Stability against breakup of charges (+3, +3, −2, −2, −2) of masses (5, 5, 2, 1, 1) in a plane

Five point charges move in a continuous plane, with H = Σ pᵢ²/2mᵢ + Σᵢ<ⱼ qᵢqⱼ/rᵢⱼ and ħ = 1. Particles 1 to 5 have charges +3, +3, −2, −2, −2 and masses 5, 5, 2, 1, 1. E is the bottom of the spectrum, at zero total momentum, with identical particles symmetric in space. Labels such as 13 name groups of particles. Is there a bound state, and by how much?

All bounds are rounded outwards (lower ones down, upper ones up). Percentages come from the printed numbers and, except the first trial function's, are rounded down.

By the HVZ theorem the continuum starts at the lowest breakup into two fragments. A trial energy proves binding only against lower bounds on those. A fragment with no attraction counts as 0, and a pair with attraction −g/r and ν = 1/mᵢ + 1/mⱼ has −2g²/ν. Triples are bounded below by a verified local energy (Barta) or by their pairs, and quadruples by a splitting into triples. Upper bounds come from Gaussians or from their own breakups. Rounded outwards:
13, 23: g = 6, ν = 0.7, energy [−102.858, −102.857]
14, 15, 24, 25: g = 6, ν = 1.2, energy −60
123: [−103.053, −102.857], not shown to be below its pair 13
124, 125: [−60.154, −60.000], not shown to be below its pair 14
134, 135, 234, 235: [−115.846, −115.309], at least 12% below its pair 13
145, 245: [−80.987, −80.543], at least 34% below its pair 14
1234, 1235: [−199.348, −171.767]
1245: [−150.774, −128.964]
1345, 2345: [−121.325, −115.309]

The breakups, up to symmetry, are:
fragments | their charges | energy
145 + 23 | −1, +1 | [−183.845, −183.400]
134 + 25 | −1, +1 | [−175.846, −175.309]
1234 + 5 | +2, −2 | [−199.348, −171.767]
1245 + 3 | +2, −2 | [−150.774, −128.964]
1345 + 2 | −3, +3 | [−121.325, −115.309]
123 + 45 | +4, −4 | [−103.053, −102.857]
124 + 35 | +4, −4 | [−60.154, −60.000]
345 + 12 | −6, +6 | 0
The threshold is in [−199.348, −183.400]. If the lowest breakup has oppositely charged fragments, their 1/r tail binds them. Here every breakup is of that type. So the system is bound whatever a trial function gives.

A first trial function is exp(−Σ aᵢⱼrᵢⱼ²), with a₁₃ = a₂₃ = 38, a₁₄ = a₁₅ = a₂₄ = a₂₅ = 14 and the rest zero. Its kinetic energy is Σaν ≈ (2 × 38 × 0.7 + 4 × 14 × 1.2) ≈ 120.4. Each ⟨1/r⟩ is √(2π/Ω), where Ω is the pair's resistance in a network of conductances aᵢⱼ: Ω₁₂ = 0.03030, Ω₁₃ = Ω₂₃ = 0.02073, Ω₁₄ = Ω₁₅ = Ω₂₄ = Ω₂₅ = 0.04329, Ω₃₄ = Ω₃₅ = 0.04887, Ω₄₅ = 0.07143. The potential energy is 9 × 14.40 − 12 × 17.41 − 24 × 12.05 + 8 × 11.34 + 4 × 9.379 ≈ −240.3. The total, about −119.9, is 40% short of −199.348.

Sums of such Gaussians, symmetrized and with every aᵢⱼ locally optimized as a random search adds terms, under a growing cap on their widths, give in ball arithmetic the upper bounds U. Margins are relative, and rounded down.
Gaussians | U | margin below −199.348 | below −183.400 (no proof) | seconds
1 | −155.4 | −22.1% | −15.3% | 0.03
4 | −198.0 | −0.677% | 7.96% | 0.1
12 | −210.6 | 5.64% | 14.8% | 0.8
35 | −214.484 | 7.59% | 16.9% | 2.2
100 | −215.226 | 7.96% | 17.3% | 6.9
300 | −215.339 | 8.02% | 17.4% | 43

U first passes −199.348 with 12 Gaussians. The system is bound, by at least 15.9. A separate splitting of H into triples gives E ≥ −293.52, so the binding energy is at most 111.

In the last trial state (⟨1/r⟩ is rounded so as to raise the energy, and ⟨r⟩ is uncertified):
pairs | qᵢqⱼ | ⟨1/r⟩ | ⟨r⟩ | ⟨r⟩ of the pair alone
12 | +9 | 11.178 | 0.120 | –
13, 23 | −6 | 24.064 | 0.0890 | 0.0583
14, 15, 24, 25 | −6 | 15.474 | 0.127 | 0.100
34, 35 | +4 | 11.396 | 0.144 | –
45 | +4 | 9.4312 | 0.171 | –